Spectral gap of a quantum graph with eleven vertices and twelve wires

The wires are AB, AC, AD, BC, CH, DG, EJ, HK of length 1; BI, DE, DF, EH of length 2. The Hamiltonian is −d²/dx², with ψ continuous and outgoing slopes that add up to zero at each vertex, so λ₁ = 0. Bound the gap λ₂. How far does it rise when two vertices are merged?

Bounds are rounded outwards (lower ones down, upper ones up). Percentages and ratios come from the printed bounds.

Cutting BI, DF, DG, EJ or HK disconnects the graph, so rearrangement compares it only with an interval of the same length 16 (Nicaise): λ₂ ≥ π²/256 ≥ 0.0385.

From above, take ψ linear on each wire, with A = 2, B = 5, C = 3, D = −3, E = −4, F = −6, G = −4, H = 1, I = 10, J = −5, K = 1.

wire | ℓ | ∫ψ′² | ∫ψ | ∫ψ²
AB | 1 | 9 | 7/2 | 13
AC | 1 | 1 | 5/2 | 19/3
AD | 1 | 25 | −1/2 | 7/3
BC | 1 | 4 | 4 | 49/3
BI | 2 | 25/2 | 15 | 350/3
CH | 1 | 4 | 2 | 13/3
DE | 2 | 1/2 | −7 | 74/3
DF | 2 | 9/2 | −9 | 42
DG | 1 | 1 | −7/2 | 37/3
EH | 2 | 25/2 | −3 | 26/3
EJ | 1 | 1 | −9/2 | 61/3
HK | 1 | 0 | 1 | 1
all | 16 | 75 | 1/2 | 268

With its mean removed, λ₂ ≤ 75/(268 − (1/2)²/16) = 1600/5717 ≤ 0.2799.

On all such functions, ∫ψ′² − 0.27∫ψ² has the diagonal (2.73, 2.14, 2.73, 2.46, 1.55, 0.32, 0.91, 2.14, 0.32, 0.91, 0.91) and the off-diagonals −1.045 for ℓ = 1 and −0.59 for ℓ = 2. Of its pivots 2.73, 1.74, 1.13, 1.49, 1.32, 0.046, −5.12, 1.75, 0.107, 0.073, 0.268, one is negative, so these functions' gap exceeds 0.27. The rest of a general ψ vanishes at the vertices, adds its energy without a cross term, and costs at least π²/4. By Cauchy–Schwarz, 1/λ₂ ≤ 1/0.27 + 4/π², so λ₂ ≥ 0.2433. Dividing the wires into equal elements, the same two arguments give:

length | nodes | lower | upper | width/upper | time
1 | 15 | 0.2574 | 0.2644 | 2.6% | 1 ms
1/2 | 31 | 0.2584 | 0.2602 | 0.69% | 2 ms
1/4 | 63 | 0.25867 | 0.25910 | 0.17% | 3 ms
1/8 | 127 | 0.25872 | 0.25884 | 0.046% | 10 ms

On a wire of length ℓ, a solution of energy k² is fixed by its end values, which allows an exact count. The number of levels below k² is Σ⌊kℓ/π⌋ plus the number of negative Gaussian pivots of the vertex matrix with diagonal Σ cot kℓ and off-diagonals −1/sin kℓ.

Here every kℓ is below π, so only the pivots count.

k | pivots, A to K | count
0.50867 | 5.38, 3.42, 2.24, 2.94, 2.56, 0.062, −15.0, 3.36, 0.163, 0.020, 0.0020 | 1
0.50868 | 5.38, 3.42, 2.24, 2.94, 2.56, 0.062, −15.0, 3.36, 0.163, 0.020, −0.0053 | 2

The count alone gives 0.258745 ≤ λ₂ ≤ 0.258756, and its lower bound is 6.7 times the first one.

Merging is one constraint, so the new gap lies between λ₂ and λ₃. The same count gives λ₃ ≤ 0.3190, and is repeated for eight of the 55 pairs, starting where the trial ψ differs most.

merged | trial ψ at its vertices | new λ₂ ≥ | new λ₂ ≤ | change of midpoint
F with I | −6, 10 | 0.31021 | 0.31022 | +20%
B with E | 5, −4 | 0.29779 | 0.29780 | +15%
B with D | 5, −3 | 0.31313 | 0.31314 | +21%
F with K | −6, 1 | 0.26800 | 0.26801 | +3.6%
B with I | 5, 10 | 0.28656 | 0.28657 | +11%
D with H | −3, 1 | 0.26722 | 0.26723 | +3.3%
D with J | −3, −5 | 0.25973 | 0.25974 | +0.38%
D with G | −3, −4 | 0.25934 | 0.25935 | +0.23%

Among these, the largest rise is 21%, for B with D.